Weighted clusters for a compass-type model on the Union Jack lattice, K = (1, 0.3)

Spins 1/2 with Pauli matrices σ = (X, Y, Z) sit on the infinite Union Jack lattice (the dual of the tiling 4.8²). Its 2D cell has two sites (A, B), and A(1,0) is A shifted by (1,0) cells. Each cell's six bonds form two symmetry classes:
class 1, K₁ = 1: x-bonds A–A(1,0), A–A(0,1) (making a connected net)
class 2, K₂ = 0.3: y-bonds A–B, A–B(−1,1); z-bonds A–B(−1,0), A–B(0,1) (making a connected net)
H = Σ K σᵞᵢσᵞⱼ counts each bond once. Here γ is the bond's own axis. Bound the ground-state energy per site, e.

Bounds are rounded outwards (lower ones down, upper ones up), and a tiny safety margin can shift even round values. Gaps and percentages come from the printed numbers.

Let k₁, k₂ be the means of ⟨σᵞσᵞ⟩ over each class. Then e = k₁ + 0.6 k₂. A symmetry that permutes the bonds' axes permutes X, Y and Z with them, by a rotation that includes time reversal if the permutation is odd. A site's half of its bonds splits by axis into anticommuting sums, with norms (2, 0.3, 0.3) at A and (0.3, 0.3) at B. Their squares add, so e ≥ −(1/2)√(2² + 0.3² + 0.3²) − (1/2)√(0.3² + 0.3²) ≥ −1.2344.

Any state bounds e from above. These repeat a unit along the given cell vectors, perhaps with commuting or disjoint gates on top, so that interval arithmetic can evaluate them on the infinite lattice.
optimized unit | repeated by | e ≤
four unentangled spins | (1,1) (1,−1) | −1.0224
four spins with 12 commuting gates exp(−iθSᶻSᶻ), one a bond, in local axes | (1,1) (1,−1) | −1.0335
one 16-site cluster | (2,−2) (1,3) | −1.0313
one 16-site cluster joined by two 4-site gates | (2,−2) (1,3) | −1.0317

For Anderson's cluster bound, spread one cell's total couplings, 2 for k₁ and 1.2 for k₂, over the matching terms in a cluster, to make an operator W. Averaged over its symmetry copies, ⟨W⟩ = 2e in the ground state, so e ≥ λ/2 for its lowest eigenvalue λ. The weights can be tuned, and other terms added with weights that cancel over equivalent places, since neither changes that average. These are six of 50 clusters tried with tuned weights, each the best trade-off of bound and simplicity in its size range, except II, picked as a weaker contrast:
I, a class-1 bond with three of its twelve neighbours: A, A(1,0), A(−1,0), B, B(0,1)
II, B with its four neighbours: B, A, A(1,0), A(0,−1), A(1,−1)
III, a triangle with four of its eleven neighbours: A, B, A(0,−1), A(1,0), A(1,−1), B(0,1), B(0,−1)
IV, B with its four neighbours and four further sites: B, A, A(1,0), A(0,−1), A(1,−1), B(1,0), B(−1,0), B(0,1), B(0,−1)
V, a class-1 square with seven of its 17 neighbours: A, A(1,0), A(1,1), A(0,1), B(0,1), B(−1,1), B(0,2), B, B(1,1), A(−1,0), A(1,2)
VI, a class-1 square with eight of its 17 neighbours: A, A(1,0), A(1,1), A(0,1), B, B(1,1), B(−1,1), B(0,2), B(1,0), B(−1,0), B(1,2), B(−1,2)

The table has certified lower bounds on e, with the number of free weights in brackets. The gap is from a row's best bound to the best trial state's energy, relative to that energy's magnitude, 1.0335.
cluster | sites | bonds by class | equal weights | tuned weights | added pair terms | added four-site terms | gap | seconds
I | 5 | 2+4 | −1.0680 | −1.0544 (2) | −1.0544 (5) | −1.0544 (8) | 2.0% | 0.1
II | 5 | 4+4 | −1.0863 | none free | none free | none free | 5.1% | <0.1
III | 7 | 4+8 | −1.0461 | −1.0460 (2) | −1.0460 (5) | −1.0459 (16) | 1.2% | 0.2
IV | 9 | 4+12 | −1.0448 | −1.0423 (1) | −1.0423 (3) | −1.0423 (6) | 0.85% | 0.5
V | 11 | 6+14 | −1.0513 | −1.0415 (9) | −1.0414 (61) | not run | 0.76% | 14
VI | 12 | 4+12 | −1.0450 | −1.0430 (1) | −1.0430 (9) | not run | 0.92% | 1
On V, tuned weights close 55% of the gap from −1.0513 and added pair terms 0.56%.

Number the sites of IV from 1 to 9. Each row's terms share its weight evenly.
for | terms | equal weight | mean in a ground state of that W | tuned weight
k₁ | 2–3, 2–4, 3–5, 4–5 | 2 | −0.954 | 2
k₂ | 1–2, 1–3, 1–4, 1–5 | 0.4 | −0.108 | 0.6
k₂ | 2–7, 2–8, 3–6, 3–8, 4–7, 4–9, 5–6, 5–9 | 0.8 | −0.173 | 0.6
Equal weights let k₂ be −0.173 on 2–7 but −0.108 on the equivalent 1–2. Tuning gives these two terms the weights 0.075 and 0.15, and both means become −0.144 in a mixture of the tuned W's lowest states. With these rounded weights, interval Cholesky factorization proves W ≥ −2.0850, so e ≥ −1.0425. The table's −1.0423 comes from a separate certificate, with the weights tuned to seven decimals.

The best lower bound is the table's entry for V with added pair terms, whose certificate isn't printed. So −1.0414 ≤ e ≤ −1.0335, which is 0.0111 to 0.0190 below the unentangled state's −1.0224. Diagonalizing 16 sites with periods (2,2) (2,−2) gives an uncertified −1.0381.
uncertified mean | optimum of cluster V | best trial state | difference × coefficient in e
k₁ | −0.9586 | −0.9670 | −0.0084
k₂ | −0.1378 | −0.1108 | 0.0162
The last column adds up to 0.0078, which differs from cluster V's gap of 0.0079 owing to rounding.

Retuning cluster V, without added terms, at other values of K₂ gives these bounds, beside its uncertified means:
K₂ | e ≥ | k₁ | k₂
−0.3 | −1.0415 | −0.96 | 0.14
−0.1 | −1.0047 | −1.00 | 0.05
0.1 | −1.0047 | −1.00 | −0.05
0.5 | −1.1158 | −0.88 | −0.23
0.7 | −1.2295 | −0.76 | −0.33
1.1 | −1.5677 | −0.48 | −0.49
Used as a trial state at another K₂, the original ground state has energy e + (2k₂)(K₂ − 0.3), which can't be below that row's bound. Since e ≤ −1.0335, K₂ = 0.5 gives k₂ ≥ (−1.1158 + 1.0335)/0.4 ≥ −0.206 and K₂ = 0.1 gives k₂ ≤ (−1.0047 + 1.0335)/(−0.4) ≤ −0.072.